Anticommutation bounds for the XY model on a gyroelongated triangular bipyramid

With Pauli matrices X, Y, Z on 8 sites, H is the sum of
4XᵢXⱼ − YᵢYⱼ on i–j = 1–2, 1–3, 1–4, 1–5, 1–7, 2–3, 2–5, 2–6, 2–7, 3–4, 3–6, 3–7, 4–5, 4–6, 4–8, 5–6, 5–8, 6–8
Bound its lowest eigenvalue E₀.

Bounds, including those on the stars' eigenvalues, are rounded outwards (lower ones down, upper ones up). Percentages come from the printed bounds.

The 36 terms alone give E₀ ≥ −18×4 − 18×1 = −90. If strings P anticommute in pairs, (Σ cP)² = Σ c². Split H into such groups, and add up their minima:
  4X₁X₂ − Y₁Y₃ ≥ −√17
  −Y₁Y₂ + 4X₁X₄ ≥ −√17
  4X₁X₃ − Y₃Y₄ ≥ −√17
  −Y₁Y₄ + 4X₄X₈ ≥ −√17
  4X₁X₅ − Y₅Y₈ ≥ −√17
  −Y₁Y₅ + 4X₄X₅ ≥ −√17
  4X₁X₇ − Y₂Y₇ ≥ −√17
  −Y₁Y₇ + 4X₂X₇ ≥ −√17
  4X₂X₃ − Y₃Y₆ ≥ −√17
  −Y₂Y₃ + 4X₃X₇ ≥ −√17
  4X₂X₅ − Y₂Y₆ ≥ −√17
  −Y₂Y₅ + 4X₂X₆ ≥ −√17
  4X₃X₄ − Y₃Y₇ ≥ −√17
  4X₃X₆ − Y₄Y₆ ≥ −√17
  −Y₄Y₅ + 4X₅X₆ ≥ −√17
  4X₄X₆ − Y₆Y₈ ≥ −√17
  −Y₄Y₈ + 4X₆X₈ ≥ −√17
  −Y₅Y₆ + 4X₅X₈ ≥ −√17
So E₀ ≥ −18×√17 ≥ −74.216.

Or split H into stars, each with half of each of one site's bonds. Their lowest eigenvalues are at least −10.08 for {1…6} and −6.106 for {7,8}, so E₀ ≥ −72.692.

From above, take a stabilizer state with Y₃Y₇ = Y₅Y₈ = +1 and X₁X₂ = X₁X₄ = X₂X₆ = X₃X₇ = X₅X₈ = −1. Then X₄X₆ = X₁X₂·X₁X₄·X₂X₆ = −1. The other 28 terms average 0, as each anticommutes with one of these (Y₁Y₂ with X₁X₄, X₁X₃ with Y₃Y₇, Y₁Y₃ with X₁X₂, Y₁Y₄ with X₁X₂, X₁X₅ with Y₅Y₈, Y₁Y₅ with X₁X₂, X₁X₇ with Y₃Y₇, Y₁Y₇ with X₁X₂, …). So E₀ ≤ −6×4 − 2×1 = −26.

Diagonalization certifies −31.23798 ≤ E₀ ≤ −31.23797. Relative to that upper bound, the groups are 138% off, the stars 133% and the stabilizer state 17%. A moment bound minimizes ⟨H⟩ requiring only ⟨O†O⟩ ≥ 0, for O in the span of 1 and:
  the 24 single Paulis (18 moments after symmetry): E₀ ≥ −48.001, 54% off
  the 36 terms, knowing only which anticommute (Lovász): E₀ ≥ −74.216, 138% off
  the terms, with their true products (51 moments): E₀ ≥ −34.163, 9.4% off
  + all strings on a site or bond (171 moments, 0.1 s): E₀ ≥ −32.400, 3.7% off
  + products of touching terms (304 moments, 2 s): E₀ ≥ −31.2380, <0.001% off
  + products of any two terms (540 moments, 27 s): E₀ ≥ −31.2380, <0.001% off

Uncertified means of each type of term:
term | Lovász | last relaxation | a ground state
XX | −0.970 | −0.294 | −0.294
YY | 0.243 | 0.558 | 0.558